How many s, p, d and f electrons does Ba¹⁹⁺ have?

Ba¹⁹⁺ (rubidium-like barium) has 37 electrons and a fixed nucleus, with H = Σᵢ(−½∇ᵢ² − 56/rᵢ) + W (continuum, nonrelativistic, atomic units), where W sums 1/rᵢⱼ over 666 pairs. Let n count the electrons with orbital angular momentum l. Bound ⟨n⟩ in an exact ground state, of energy E.

Bounds are rounded outwards (lower ones down, upper ones up). The gap and percentages come from the printed numbers.

The Hartree–Fock determinant [Kr] 4d ²D gives E ≤ −7739. So for any number t, a lower bound L on H + tn gives, in the ground state, t⟨n⟩ ≥ L − E ≥ L + 7739. Smearing the 37 electrons to Gaussians of width s lowers their repulsion, and their difference from a screening charge (charges q shaped like exp(−r²/a²)) has a positive Coulomb energy. Dropping that square gives Onsager's inequality W ≥ Σᵢu(rᵢ) − D, with u(r) = maxₛ[Σq erf(r/√(a² + s²))/r − 1/(√(2π)s)] and D = ΣΣqq′/√(π(a² + a′²)). That leaves independent electrons, whose lowest levels we add up. At t = 0, (q, a) = (1.7, 0.026), (5.9, 0.076), (16.8, 0.21), (12.5, 0.54) gives D ≤ 2278.62 (the unrounded sum of self-energies near 44.3, 183, 536, 115 and cross terms near 141, 152, 44.4, 501, 153, 409). At a few radii, with one term for each Gaussian and the smeared electron's self-energy last, adding the terms as rounded:

r | best s | u(r) | screened charge 56 − ru
0.02 | 0.020 | 52 + 83 + 90 + 26 − 20 = 231 | 51.4
0.05 | 0.029 | 31.6 + 72.6 + 87.8 + 26.0 − 13.8 = 204.2 | 45.8
0.1 | 0.044 | 16.9 + 52.7 + 82.4 + 25.7 − 9.1 = 168.6 | 39.1
0.2 | 0.073 | 8.5 + 29.3 + 66.9 + 24.8 − 5.5 = 124.0 | 31.2
0.5 | 0.18 | 3.40 + 11.80 + 33.24 + 19.65 − 2.22 = 65.87 | 23.1
1 | 0.39 | 1.70 + 5.90 + 16.78 + 12.08 − 1.02 = 35.44 | 20.6
2 | 0.88 | 0.85 + 2.95 + 8.39 + 6.21 − 0.45 = 17.95 | 20.1

Lower bounds on the filled levels of −½∇² − 56/r + u are 1s² −1343.89, 2s² −226.24, 2p⁶ −215.81, 3s² −63.18, 3p⁶ −58.55, 3d¹⁰ −49.76, 4s² −25.30, 4p⁶ −23.45, 4d −20.12, so E ≥ −5621.80 − 2278.62 ≥ −7901. That gap, 162 or 2.1% of the upper bound's size, gets divided by t, so t can't be small, while a large t distorts the atom.

The term tn shifts every level of one l by t, so t > 0 bounds the count from below and t < 0 from above. Each time the screening is refitted and the levels are refilled. An l that the determinant leaves empty is only lowered. The table has the best t of a round series, and, if that gives information, a smaller and a larger one.

l | t | L | count
s | 100 | −7403 | ≥ 3.3
s | 200 | −7003 | ≥ 3.6
s | 500 | −6380 | ≥ 2.7
s | −20 | −8092 | ≤ 17.7
s | −50 | −8539 | ≤ 16.0
s | −100 | −9634 | ≤ 19.0
p | 20 | −7641 | ≥ 4.9
p | 50 | −7327 | ≥ 8.2
p | 100 | −7027 | ≥ 7.1
p | −20 | −8287 | ≤ 27.4
p | −50 | −8946 | ≤ 24.2
p | −100 | −10490 | ≤ 27.6
d | 15 | −7747 | ≥ −0.6 (no information)
d | 30 | −7597 | ≥ 4.7
d | 70 | −7515 | ≥ 3.2
d | −20 | −8250 | ≤ 25.6
d | −50 | −8834 | ≤ 21.9
d | −100 | −10155 | ≤ 24.2
f | −15 | −7969 | ≤ 15.4
f | −30 | −8104 | ≤ 12.2
f | −70 | −8779 | ≤ 14.9

With the p levels raised by 50, (q, a) = (1.7, 0.027), (6.2, 0.082), (11.5, 0.19), (17.4, 0.53) gives D ≤ 2067.69 and, per electron, the lower bounds 1s² −1356.88, 2s² −235.29, 2p⁶ −175.37, 3s² −68.49, 3d¹⁰ −55.88, 4s² −27.01, 4d¹⁰ −21.87, 4f³ −17.93, so H + tn ≥ −5258.85 − 2067.69 ≥ −7327. Compared with t = 0, the filling has 9 more in 4d and 3 more in 4f, with 6 fewer in 3p and 6 fewer in 4p. Hence the p count is ≥ (−7327 + 7739)/50 ≥ 8.2.

With the d levels raised by 30, (q, a) = (1.7, 0.026), (5.9, 0.076), (16.9, 0.21), (12.5, 0.54) gives D ≤ 2291.35 and, per electron, the lower bounds 1s² −1343.36, 2s² −225.77, 2p⁶ −215.32, 3s² −62.86, 3p⁶ −58.22, 4s² −25.12, 4p⁶ −23.27, 3d¹⁰ −19.40, 4f −15.97, so H + tn ≥ −5305.05 − 2291.35 ≥ −7597. Compared with t = 0, the filling has 1 more in 4f, with 1 fewer in 4d. Hence the d count is ≥ (−7597 + 7739)/30 ≥ 4.7.

With the f levels lowered by 30, (q, a) = (1.8, 0.027), (6.3, 0.081), (18.1, 0.23), (10.7, 0.57) gives D ≤ 2253.76 and, per electron, the lower bounds 1s² −1347.25, 2s² −227.70, 2p⁶ −217.56, 3s² −63.34, 3p⁶ −58.77, 3d¹⁰ −50.06, 4f⁹ −46.12, so H + tn ≥ −5850.24 − 2253.76 ≥ −8104. Compared with t = 0, the filling has 9 more in 4f, with 2 fewer in 4s, 6 fewer in 4p and 1 fewer in 4d. Hence the f count is ≤ (−8104 + 7739)/(−30) ≤ 12.2.

Taking the best rows, and that each count lies between 0 and 37:

l | determinant | certified
s | 2 + 2 + 2 + 2 | 3.6 to 16.0
p | 6 + 6 + 6 | 8.2 to 24.2
d | 10 + 1 | 4.7 to 21.9
f | 0 | 0.0 to 12.2

The lower bounds account for 16.5 of the 37 electrons, or 45%. The table shows a positive mean count for s, p and d, and leaves that open for f.